Ground state of a quantum tree with six Dirichlet ends

The wires are AB, AC, BE, CD, EF, FG, GH, GI, HJ, HK, KL, LM, LN, AO, BO, CO, EO, FO, KO of length 1. On each, the Hamiltonian is −d²/dx². At an end marked O, ψ = 0. At the vertices A to N, ψ is continuous and its outgoing slopes add up to zero. Bound the lowest level λ₁.

Bounds are rounded outwards (lower ones down, upper ones up), and the tabulated energies are rounded up. Gaps come from the printed bounds.

The total length is 19, and cutting CD, GI, HJ, KL, LM or LN would isolate a part from O, so rearrangement onto an interval with one free end gives λ₁ ≥ π²/1444 ≥ 0.00683.

The torsion function w solves −w″ = 1. Its vertex values, named after the vertices, obey Σ(own − neighbour's)/ℓ = Σℓ/2, summed over a vertex's wires, of lengths ℓ:

6A − 2B − 2C = 3
−2A + 6B − 2E = 3
−2A + 6C − 2D = 3
−2C + 2D = 1
−2B + 6E − 2F = 3
−2E + 6F − 2G = 3
−2F + 6G − 2H − 2I = 3
−2G + 6H − 2J − 2K = 3
−2G + 2I = 1
−2H + 2J = 1
−2H + 6K − 2L = 3
−2K + 6L − 2M − 2N = 3
−2L + 2M = 1
−2L + 2N = 1

So (A, B, C, D, E, F, G, H, I, J, K, L, M, N) = (436, 455, 472, 599, 548, 808, 1495, 1674, 1622, 1801, 1345, 1980, 2107, 2107)/254.

wire | ℓ | w, with x from the first end | maximum | ∫w | ∫w²
AB | 1 | 218/127 + 73x/127 − x²/2 | 1.882 at x = 73/127 | 1.8373 | 3.38
AC | 1 | 218/127 + 163x/254 − x²/2 | 1.922 at x = 163/254 | 1.8707 | 3.50
BE | 1 | 455/254 + 110x/127 − x²/2 | 2.166 at x = 110/127 | 2.0577 | 4.25
CD | 1 | 236/127 + x − x²/2 | 2.358 at D | 2.1916 | 4.83
EF | 1 | 274/127 + 387x/254 − x²/2 | 3.181 at F | 2.7526 | 7.67
FG | 1 | 404/127 + 407x/127 − x²/2 | 5.886 at G | 4.6168 | 21.93
GH | 1 | 1495/254 + 153x/127 − x²/2 | 6.591 at H | 6.3215 | 40.00
GI | 1 | 1495/254 + x − x²/2 | 6.386 at I | 6.2192 | 38.70
HJ | 1 | 837/127 + x − x²/2 | 7.091 at J | 6.9239 | 47.96
HK | 1 | 837/127 − 101x/127 − x²/2 | 6.591 at H | 6.0262 | 36.46
KL | 1 | 1345/254 + 3x − x²/2 | 7.795 at L | 6.6286 | 44.46
LM | 1 | 990/127 + x − x²/2 | 8.295 at M | 8.1286 | 66.10
LN | 1 | 990/127 + x − x²/2 | 8.295 at N | 8.1286 | 66.10
AO | 1 | 218/127 − 309x/254 − x²/2 | 1.717 at A | 0.9416 | 1.13
BO | 1 | 455/254 − 164x/127 − x²/2 | 1.791 at B | 0.9790 | 1.23
CO | 1 | 236/127 − 345x/254 − x²/2 | 1.858 at C | 1.0125 | 1.31
EO | 1 | 274/127 − 421x/254 − x²/2 | 2.157 at E | 1.1621 | 1.74
FO | 1 | 404/127 − 681x/254 − x²/2 | 3.181 at F | 1.6739 | 3.65
KO | 1 | 1345/254 − 609x/127 − x²/2 | 5.295 at K | 2.7310 | 9.80

For a positive function, the least value of −w″/w is a lower bound (Barta), so λ₁ ≥ 1/max w ≥ 0.1205. As a trial state, w gives λ₁ ≤ ∫w/∫w² ≈ 72.20/404.2, at most 0.1787.

Grounding one more vertex (ψ = 0 there) gives a lowest level of at most λ₂. The new torsion function peaks at 124/15 for A, 189/23 for B, 8.283 for C, 8.290 for D, 145/18 for E, 15/2 for F, 19/3 for G, 5 for H, 7.204 for I, 6.411 for J, 4.018 for K, 4.854 for L, 5.401 for M and 5.401 for N. With K grounded it has A = 331/199, B = 330/199, C = 729/398, D = 464/199, E = 721/398, F = 453/199, G = 700/199, H = 549/199, I = 1599/398, J = 1297/398, L = 5/2, M = 3, N = 3 and peaks at I, so Barta gives λ₂ ≥ 0.248.

The energy of w is 72.20/404.2 ≈ 0.1786, and its variance is 19/404.2 − 0.1786² ≈ 0.0151. Temple's bound is 0.1786 − 0.0151/(0.248 − 0.1786), which leaves nothing. Each further step solves −v″ = w and replaces w by v. The table gives its energy and variance, and Temple's bound both with λ₂ ≥ 0.248 and with λ₂ ≥ 0.359, which an exact count of levels proves.

step | upper | variance | lower, with 0.248 | with 0.359 | smaller gap/upper | time so far
1 | 0.1787 | 0.0151 | no bound | 0.0949 | 47% | <1 ms
2 | 0.15707 | 0.000734 | 0.1489 | 0.1534 | 2.3% | 3 ms
3 | 0.155198 | 7.13×10⁻⁵ | 0.15442 | 0.15484 | 0.23% | 5 ms
4 | 0.154973 | 9.5×10⁻⁶ | 0.154870 | 0.154926 | 0.030% | 8 ms